Relaxation rate of a birth–death process with inflow

A count n = 0, 1, 2, … rises by one at rate b(n) = 12 (inflow) and falls by one at rate d(n) = 2 min(n, 1) + 6 max(n − 1, 0) (service + impatience). Bound the generator's gap Δ, with no cut-off on n.

Bounds are rounded outwards (lower ones down, upper ones up), and the constant B in Hardy's inequality is rounded up. Percentages come from the printed bounds.

For any observable f, the differences f(n+1) − f(n) decay under a tridiagonal matrix whose row n is −d(n), a(n) = b(n) + d(n+1), −b(n+1). Constants drop out, so its lowest level is Δ. A positive trial vector with successive ratios v(n) gives Chen's Barta-type bound Δ ≥ inf κ(n), κ = a(n) − d(n)/v(n−1) − b(n+1)v(n).
With v = 1, κ = 6 for n ≥ 1, and runs 2, 6, 6, 6, 6, 6, …. Its least value is at n = 0, so Δ ≥ 2.

From π(n+1)/π(n) = b(n)/d(n+1), the equilibrium π runs 0.0316, 0.1897, 0.2846, 0.2439, 0.1464, 0.0676, 0.0253, 0.0080, 0.0022, …, with median 2. Hardy's inequality gives Δ ≥ 1/(4B), where B is the largest product of a tail's probability and the resistance Σ1/(πb) between it and the median. From the unrounded π, the largest on each side are 0.221 × 0.439 for n ≤ 1 and 0.250 × 0.634 for n ≥ 4. So Δ ≥ 1/(4 × 0.159) ≥ 1.57.

To force κ ≥ x, take p(n) = b(n+1)v(n) from the pivots p(n) = a(n) − x − b(n)d(n)/p(n−1):
n | b | d | a | p at x = 5.7, rounded down | at 5.9, up
0 | 12 | 0 | 14 | 8.3 | 8.1
1 | 12 | 2 | 20 | 11.4 | 11.2
2 | 12 | 8 | 26 | 11.8 | 11.6
3 | 12 | 14 | 32 | 12 | 11.7
4 | 12 | 20 | 38 | – | 11.6
5 | 12 | 26 | 44 | – | 11.3
6 | 12 | 32 | 50 | – | 10.2
7 | 12 | 38 | 56 | – | 5.4
8 | 12 | 44 | 62 | – | −41.6
As p(3) ≥ b(4), continue with v = 1. Then κ(4 + j) − 5.7 ≥ 0.3 ≥ 0, so Δ ≥ 5.7. The pivot −41.6 shows that a finite block has a level at or below 5.9, so Δ ≤ 5.9.

The same two tests, with x optimized:
pivots kept | tail v | Δ ≥ | Δ ≤ | width over the best upper bound | seconds
2 | 1 | 5.25 | 11.3 | 104% | 0.03
4 | 1 | 5.748 | 7.73 | 34% | 0.02
6 | 1 | 5.7986 | 6.23 | 7.4% | 0.02
7 | 1 | 5.8030 | 5.97 | 2.9% | 0.03
9 | 1 | 5.80479 | 5.821 | 0.28% | 0.02
11 | 1 | 5.80489 | 5.80576 | 0.015% | 0.02
13 | 1 | 5.80490 | 5.80494 | <0.001% | 0.02

So 5.80490 ≤ Δ ≤ 5.80494, a width of under 0.001% of the upper bound. Hardy reaches 27% of that bound, and v = 1 reaches 34%. The test function n has ⟨b⟩/Var n ≈ 12.00/2.056, about 1.01 times that bound (uncertified).